Frustrated array of π junctions on the triangular tube: moment bootstrap

On the infinite triangular tube (three legs, joined by a triangle of rungs at every step), each site has a phase θ and an integer charge n = −i∂/∂θ. A site has 2 leg bonds and 2 rung bonds. With θ_ij = θ_i − θ_j,
H = ½ Σ n_i² + 2 Σ_leg cos θ_ij + 2 Σ_rung cos θ_ij.
Bound the ground-state energy per site, e.

Bounds and proved ranges are rounded outwards (lower ends down, upper ends up). Gaps come from the rounded bounds.

A first lower bound is an uncertainty relation. Let C + iS = −2 Σ_leg exp i(θ − θ_j) − 2 Σ_rung exp i(θ − θ_j) around a site, so that C² + S² ≤ 64. For A = n − i(1/4)S, A†A ≥ 0 reads n² ≥ ¼C − (1/16)S². A site's energy is at least ½n² − ½C ≥ (1/32)C² − (3/8)C − 2, so e ≥ −25/8.

Trial states give the upper bounds −1.8331 from a mean-field product with |⟨exp iθ⟩| = 0.89; −1.8445 from a product of clusters of 3 sites; −1.8331, −1.8626, −1.8834 and −1.8890 from matrix-product states of bond dimension 2, 4, 8 and 12.

The bootstrap works with the moments of a large periodic lattice's ground state, which stays a ground state when averaged over the space group, complex conjugation, the global phase and (θ, n) → (−θ, −n). Let 1 be a neighbour of site 0 across a leg bond and 2 be a neighbour across a rung bond, with a prime for another such neighbour, and average over the choices. Products are Weyl-ordered. Then
e = ½⟨n²⟩ + 2⟨cos(θ₀ − θ₁)⟩ + 2⟨cos(θ₀ − θ₂)⟩.
Minimizing this under constraints that the ground state obeys gives a lower bound. For any operators O, the matrix ⟨O†O′⟩ is positive (positivity), and ⟨[H, O]⟩ = 0 (stationarity). As no O can lower the energy, the matrix G(O, O′) = ½⟨O†[H, O′] + O′†[H, O]⟩ is positive too (stability). For example,
⟨[H, n₀ exp i(θ₀ − θ₁)]⟩ = 1 + ⟨cos(θ₁ − θ₁′)⟩ + 2⟨cos(θ₁ − θ₂)⟩ − ⟨n₀n₁ cos(θ₀ − θ₁)⟩ + ⟨n₀² cos(θ₀ − θ₁)⟩ − ⟨cos(2θ₀ − 2θ₁)⟩ − ⟨cos(2θ₀ − θ₁ − θ₁′)⟩ − 2⟨cos(2θ₀ − θ₁ − θ₂)⟩ = 0
⟨[H, n₀ exp i(θ₀ − θ₂)]⟩ = 1 + 2⟨cos(θ₁ − θ₂)⟩ + ⟨cos(θ₂ − θ₂′)⟩ − ⟨n₀n₂ cos(θ₀ − θ₂)⟩ + ⟨n₀² cos(θ₀ − θ₂)⟩ − ⟨cos(2θ₀ − 2θ₂)⟩ − 2⟨cos(2θ₀ − θ₁ − θ₂)⟩ − ⟨cos(2θ₀ − θ₂ − θ₂′)⟩ = 0
G(n, n) = −2⟨cos(θ₀ − θ₁)⟩ − 2⟨cos(θ₀ − θ₂)⟩
G(exp(iθ), exp(iθ)) = 1/2
G(n exp(iθ), n exp(iθ)) = 1/8 + (3/2)⟨n²⟩ − 2⟨cos(θ₀ − θ₁)⟩ − 2⟨cos(θ₀ − θ₂)⟩
G(exp(iθ), n exp(iθ)) = 1/4 + ⟨n²⟩

The first rung is positivity for the operators 1, n₀, and n_j and exp ±iθ_0j for the 4 neighbours j of site 0. Later rungs add stationarity and stability, which grow with the moments in use, and these groups of operators (not counting any that the first rung has):
phases (29 operators): exp iθ within five steps
far (58 operators): n and exp iθ_ij on bonds with an end within two steps
two-step (24 operators): exp iθ_ik for two-step paths ijk that contain site 0
doubles (44 operators): exp 2iθ_ij on bonds at site 0, and exp ±i(θ_ji + θ_jk) for paths ijk that contain site 0
kicks (26 operators): exp iθ_i times 1, n_i, n_j or exp iθ_ij on the same bonds
currents (16 operators): n_i exp ±iθ_ij there
Each dual certificate is checked in interval arithmetic. Its residual is controlled by a priori bounds from ⟨n²⟩ ≤ 8.1, which holds because e is at most the energy of n = 0.

Each row keeps the earlier constraints. Where there was a choice, the first column shows the gap that each candidate would leave, and the best was taken. Gaps to −1.8890 are relative to the best trial state's gain over the state n = 0, which is 1.8890.
gap if added | added | moments | largest matrix | e ≥ | gap | seconds (other candidates excluded)
– | first rung | 14 | 14 | −2.1335 | 13% | 0.02
phases 13%, far 11%, two-step 8.7%, doubles 6.1%, kicks 7.4%, currents 7.6%, stationarity 13%, stability 13% | doubles | 131 | 58 | −2.0044 | 6.1% | 0.07
phases 6.1%, far 3.8%, two-step 4.6%, kicks 5.9%, currents 4.4%, stationarity 6.1%, stability 6.1% | far | 281 | 116 | −1.9612 | 3.8% | 0.4
phases 3.8%, two-step 3.2%, kicks 3.8%, currents 2.5%, stationarity 3.8%, stability 3.8% | currents | 328 | 132 | −1.9357 | 2.5% | 0.5
phases 2.5%, two-step 2.4%, kicks 2.5%, stationarity 2.3%, stability 2.3% | stability | 580 | 132 | −1.9326 | 2.3% | 1
phases 2.3%, two-step 2.2%, kicks 2.3%, stationarity 2.2% | stationarity | 580 | 132 | −1.9302 | 2.2% | 1
phases 2.2%, two-step 2.0%, kicks 2.2% | two-step | 690 | 154 | −1.9270 | 2.0% | 3
phases 2.0%, kicks 2.0% | phases | 702 | 154 | −1.9270 | 2.0% | 3
– | kicks | 865 | 154 | −1.9270 | 2.0% | 3
The last rung has 93 stationarity equations. Its gap is 2.8% without currents, 2.8% without far, 2.6% without doubles, 2.2% without stability, 2.2% without stationarity, 2.2% without two-step and still 2.0% without phases or without kicks.

Some optimal moments of the first and last rungs follow. They are uncertified, and quantities at an optimum use their unrounded values. Extremizing a moment on the last rung, with the energy held below the best trial state's, proves a range for it. A dash marks a first-rung moment that isn't in e.
moment | first rung | last rung | proved range
⟨n²⟩ | 0.75 | 1.00 | 0.94 to 1.12
⟨cos(θ₀ − θ₁)⟩ | −0.811 | −0.812 | −0.818 to −0.781
⟨cos(θ₀ − θ₂)⟩ | −0.442 | −0.403 | −0.410 to −0.379
⟨n₀n₁⟩ | – | −0.24 | −0.28 to −0.14
⟨cos(2θ₀ − 2θ₁)⟩ | – | 0.435 | 0.385 to 0.453
At the last optimum, G(exp(iθ), n exp(iθ))² ≤ G(exp(iθ), exp(iθ)) G(n exp(iθ), n exp(iθ)) reads 1.25² ≤ 0.500 × 4.06. In all, −1.9270 ≤ e ≤ −1.8890. Fitted to the last rung's moments, the operator A ≈ n₀ + 0.93i Σ_leg sin θ_0j + 0.71i Σ_rung sin θ_0j + 0.14i Σ_leg sin 2θ_0j + 0.12i Σ_rung sin 2θ_0j has ⟨A†A⟩ = 0.040 before rounding, against 1.0 for its first term alone, so its square is a nearly tight constraint.

With doubles, far, currents, stability and stationarity added, at other Josephson couplings:
factor | e ≥ | trial state's e | ⟨n²⟩
1/4 | −0.270 | −0.233 | 0.24 to 0.54
1/2 | −0.772 | −0.738 | 0.55 to 0.78
2 | −4.449 | −4.405 | 1.43 to 1.62
4 | −9.768 | −9.674 | 2.10 to 2.41